A lower bound from overlapping impurity models for a C₁₃H₁₃ anion with one hexagon in the Hubbard model

The neutral parent is C₁₃H₁₃, with the SMILES [CH2]C(C=CC=C)=Cc1ccccc1. Its 13 carbons, numbered in that order, have one π orbital each, and the 13 bonds are 1–2–3–4–5–6, 7–8–…–13, 2–7 and 8–13. The Hamiltonian is H = −t Σ hᵢⱼ + U Σ nᵢ↑nᵢ↓, where hᵢⱼ = Σσ (c†ᵢσ cⱼσ + h.c.) hops along a bond. Here t = 1 and U = 3, so energies are in units of t.

We bound E₀, the lowest energy of this finite lattice model with 14 π electrons, by writing H as small impurity models plus free electrons.

Bounds are rounded outwards (lower ones down, upper ones up). Gaps and their percentages come from the printed numbers.

The Hückel levels are ±2.193, ±1.883, ±1.473, ±1.110, ±1, ±0.491 and 0, so 14 free electrons close a shell below a gap of 0.491. The best determinant found, which breaks spin symmetry with |n↑ − n↓| up to 0.78, gives −5.461 and a matrix-product state of bond dimension 320 gives E₀ ≤ −6.987. The difference, 1.526, serves as the correlation energy.

Let P be the spin-summed density matrix of free electrons at a temperature τ. For τ = 0.7, the best of seven tried for single atoms, the chemical potential is 0.21 and the occupations, each rounded from its full value, are 1.94, 1.90, 1.83, 1.74, 1.70, 1.46, 1.15, 0.80, 0.49, 0.43, 0.28, 0.17 and 0.11. In P, atom i is tied to just one other orbital, its bath fᵢ ∝ Σ Pᵢⱼcⱼ over j ≠ i. Since 3n↑n↓ = 1.5(n − 1)² + 1.5(n − 1), we take from H, for each atom, the two-orbital piece 1.5(nᵢ − 1)² − vΣσ(c†ᵢσfᵢσ + h.c.) + a(nᵢ − 1) + b(Σσ f†ᵢσfᵢσ − 1), with fᵢ normalized. What remains has no interaction, and the lowest energies of all the parts add up to a lower bound, although the fᵢ overlap. A piece's lowest energy is taken over all electron numbers. Below, fᵢ is row i of 100P, rounded and without its smallest entries, for the first of the equivalent atoms; v, a and b are tuned; and the slack is the piece's mean in the symmetry-averaged trial state less its bound.

atoms | fᵢ ∝ | v | a | b | energy ≥ | slack
1 | 50c₂ − 5c₄ − 5c₈ − 3c₃ − 3c₇ | 0.34 | −0.71 | −0.18 | −0.2874 | 0.115
2 | 50c₁ + 45c₇ + 44c₃ − 5c₅ − 4c₉ − 4c₁₃ | 0.76 | −0.59 | −0.33 | −0.9527 | 0.112
3 | 50c₄ + 44c₂ − 6c₆ − 4c₈ − 3c₁ − 3c₅ | 0.48 | −0.7 | −0.24 | −0.4895 | 0.134
4 | 50c₃ + 48c₅ − 5c₁ − 5c₇ − 3c₆ | 0.54 | −0.73 | −0.36 | −0.5794 | 0.114
5 | 55c₆ + 48c₄ − 5c₂ − 3c₃ | 0.64 | −0.55 | −0.28 | −0.7417 | 0.092
6 | 55c₅ − 6c₃ − 3c₄ | 0.38 | −0.7 | −0.21 | −0.3383 | 0.073
7 | 45c₂ + 45c₈ − 5c₄ − 4c₁₀ − 4c₁₂ − 3c₁ − 3c₉ − 3c₁₃ | 0.43 | −0.79 | −0.25 | −0.4187 | 0.129
8 | 45c₇ + 45c₉ + 45c₁₃ − 10c₁₁ − 5c₁ − 4c₃ | 0.67 | −0.59 | −0.33 | −0.7933 | 0.099
9, 13 | 50c₁₀ + 45c₈ − 10c₁₂ − 4c₂ − 3c₇ | 0.53 | −0.67 | −0.35 | −0.5592 | 0.090
10, 12 | 50c₉ + 50c₁₁ − 10c₁₃ − 4c₇ | 0.64 | −0.54 | −0.2 | −0.7465 | 0.076
11 | 50c₁₀ + 50c₁₂ − 10c₈ | 0.52 | −0.69 | −0.34 | −0.5449 | 0.089

The 13 pieces add up to at least −7.7573. H's one-body matrix less theirs has eigenvalues e = 0.332, 0.574, 0.745, 0.780, 0.803, 0.808, 0.810, 0.812, 0.814, 0.956, 1.227, 1.567 and 1.863, and the remainder is Σ e(n − 1) over those orbitals, plus (U/2)(14 − 13) = 1.5. With 14 electrons Σ e(n − 1) is at least −2.387, so E₀ ≥ 1.5 − 2.387 − 7.7573 = −8.6443. The 13 pieces' slacks add up to 1.289, which is 78% of the 1.6573 between this and the upper bound. The pieces take so much hopping that the gap at the Fermi level shrinks from 0.491 to almost nothing in the remainder.

With P unrounded, τ sets how far the baths reach. A piece can also be a bond with its baths (orthogonalized to it and each other), any one-body terms and tuned shares of U. Each bound is found and verified in about 0.2 s for atoms and 0.9 s for bonds, and gaps are shares of the correlation energy.

τ | neighbours' share of Σ Pᵢⱼ², i ≠ j | E₀ ≥ from 13 atoms | gap | E₀ ≥ from 13 bonds | gap
0.1 | 86% | −9.113 | 139% | −7.852 | 57%
0.2 | 90% | −8.999 | 132% | −7.826 | 55%
0.3 | 92% | −8.895 | 125% | −7.789 | 53%
0.5 | 96% | −8.704 | 113% | −7.686 | 46%
0.7 | 98% | −8.643 | 109% | −7.618 | 41%
1 | 99% | −8.684 | 111% | −7.608 | 41%
2 | 99.9% | −8.863 | 123% | −7.738 | 49%

At τ = 1, the 15 connected triples with their baths (up to six orbitals, 32 s) give E₀ ≥ −7.321, a gap of 22%. Without baths, the bounds and gaps are −13.302 (414%) for atoms, −11.033 (265%) for bonds, −8.782 (118%) for triples and −7.850 (57%) for connected sets of four. At best, −7.321 ≤ E₀ ≤ −6.987. At other U, the best of those temperatures give:

U | best determinant | E₀ ≤ | τ | E₀ ≥ from atoms | gap | τ | E₀ ≥ from bonds | gap
0.5 | −14.392 | −14.452 | 0.1 | −14.569 | 195% | 0.1 | −14.485 | 55%
1 | −12.489 | −12.727 | 0.1 | −13.118 | 164% | 0.1 | −12.836 | 46%
2 | −8.739 | −9.636 | 0.5 | −10.745 | 124% | 0.7 | −10.025 | 43%
4 | −2.912 | −4.716 | 1 | −6.802 | 116% | 1 | −5.522 | 45%
8 | 3.774 | 2.062 | 2 | −0.900 | 173% | 2 | 0.680 | 81%